Ground-state bootstrap of a pair of quartic oscillators

On the whole of ℝ², with ħ = 1, H = ½(p_x² + p_y²) + V and
  V = 0.5(x² + y²) + 0.1(x⁴ + y⁴) + 0.25xy.
Bound the ground energy E₀ on both sides.

Bounds, including derived ones, are rounded outwards (lower ones down, upper ones up). Widths, growth factors and percentages come from the printed numbers, and keep two significant digits.

Expanded, V = 0.1x⁴ + 0.1y⁴ + 0.5x² + 0.25xy + 0.5y². The ground state is invariant under (x, y) → (−x, −y) and (x, y) → (y, x). The partial derivatives of V are
  V_x = 0.4x³ + x + 0.25y
  V_y = 0.4y³ + 0.25x + y
Stationarity, ⟨[H, O]⟩ = 0, gives
  O = xp_x: ⟨p_x²⟩ = 0.4⟨x⁴⟩ + ⟨x²⟩ + 0.25⟨xy⟩
So E₀ = ⟨ε⟩, with ε = 0.3x⁴ + 0.3y⁴ + x² + 0.5xy + y².

Every state has ⟨O†O⟩ ≥ 0, and the ground state also has ⟨O†[H, O]⟩ ≥ 0, as O cannot lower its energy. For O = ∂_x + W, with a polynomial W, these are ⟨P⟩ ≥ 0 and ⟨N⟩ ≥ 0, where
  P = xV_x + W² − W_x, N = ½V_xx − 2WV_x + 0.5|∇W|², and likewise in the other variables.

From below:
  O = ∂_x + 1.1x + 0.1y: P₁ = 0.4x⁴ + 2.21x² + 0.47xy + 0.01y² − 1.1
  O = ∂_y + 0.1x + 1.1y: P₂ = 0.4y⁴ + 0.01x² + 0.47xy + 2.21y² − 1.1
  ε − 0.5P₁ − 0.5P₂ = 0.1x⁴ + 0.1y⁴ − 0.11x² + 0.03xy − 0.11y² + 1.1
This equals 1.02 + Σ vᵀGv, where the positive pivots of G's Gaussian elimination show that it is a sum of squares:
  v = (y², x², 1), G = [0.1, 0, −0.06265; 0, 0.1, −0.06265; −0.06265, −0.06265, 0.08], pivots ≈ 0.10, 0.10, 0.0015
  v = (y, x), G = [0.0153, 0.015; 0.015, 0.0153], pivots ≈ 0.015, 5.9×10⁻⁴
Hence E₀ ≥ 1.02.

From above:
  O = ∂_x + 1.3x: N₃ = −1.04x⁴ − 2x² − 0.65xy + 1.345
  O = ∂_y + 1.3y: N₄ = −1.04y⁴ − 0.65xy − 2y² + 1.345
  −ε − 0.4N₃ − 0.4N₄ = 0.116x⁴ + 0.116y⁴ − 0.2x² + 0.02xy − 0.2y² − 1.076
This equals −1.27 + Σ vᵀGv:
  v = (y², x², 1), G = [0.116, 0, −0.10515; 0, 0.116, −0.10515; −0.10515, −0.10515, 0.194], pivots ≈ 0.12, 0.12, 0.0034
  v = (y, x), G = [0.0103, 0.01; 0.01, 0.0103], pivots ≈ 0.010, 5.9×10⁻⁴
Hence E₀ ≤ 1.27.

Give weight 1 to x and y and weight 2 to each momentum. Both conditions, for all O up to a total weight, and stationarity, for products of two such O, form a semidefinite program in the moments. Its least and greatest ⟨H⟩ bound E₀, and its duals are checked exactly. The width between the bounds is relative to the zero-point energy, E₀ − min V ≈ 1.11.

constraints | free moments | lower | upper | width | seconds
⟨V⟩ with position moments only | 5 | −0.0001 | none | — | 0.02
weight 2, without ⟨O†[H, O]⟩ ≥ 0 | 5 | 1.039 | none | — | 0.02
weight 2 (8 operators) | 5 | 1.039 | 1.223 | 0.17 | 0.03
weight 3 (16 operators) | 10 | 1.11368 | 1.1174 | 0.0034 | 0.05
weight 4 (30 operators) | 16 | 1.11386956 | 1.113888 | 1.7×10⁻⁵ | 0.1
weight 5 (50 operators) | 25 | 1.11386994 | 1.11386995 | 9.0×10⁻⁹ | 0.2

Trial states give E₀ ≤ 1.1183 (Hartree product) and E₀ ≤ 1.11386995 (44 oscillator states a variable). The bootstrap's upper bound passes the first at weight 3.

With constraints left out at weight 3, each bound's distance from the opposite end of the best interval, [1.11386994, 1.11386995], grows by the factor in brackets:

restriction | lower | upper
momenta appear in no product | 1.11294 (×4.9) | 1.212 (×28)
no O above weight 2 mixes variables | 1.11363 (×1.3) | 1.1177 (×1.1)
⟨O†O⟩ only without momenta | 0.606 (×2700) | 1.214 (×28)
⟨O†[H, O]⟩ ≥ 0 only to weight 2, stationarity kept | 1.039 (×390) | 1.223 (×31)
⟨O†O⟩ only to weight 2 | 1.039 (×390) | 1.223 (×31)

The same constraints bound other means. The further columns are uncertified.

mean of | certified at weight 3 | a loose optimum at weight 2, without ⟨O†[H, O]⟩ ≥ 0 | Hartree product state
x² | [0.4131, 0.4171] | 0.47 | 0.41
xy | [−0.0366, −0.0340] | −0.050 | 0 within 10⁻⁴
x⁴ | [0.495, 0.513] | 0.22 | 0.49
p_x² | [0.6064, 0.6096] | 0.54 | 0.61

The covariance of x and y is in [−0.0366, −0.0340], so they are anticorrelated. A Gaussian with variances 0.41 and 0.41 gives E₀ ≤ 1.12062, above the best upper bound by 0.61% of the zero-point energy. The harmonic approximation min V + ½Σω, with min V ≈ 0 and ω ≈ 0.87, 1.12, gives 0.995, which is provably too low.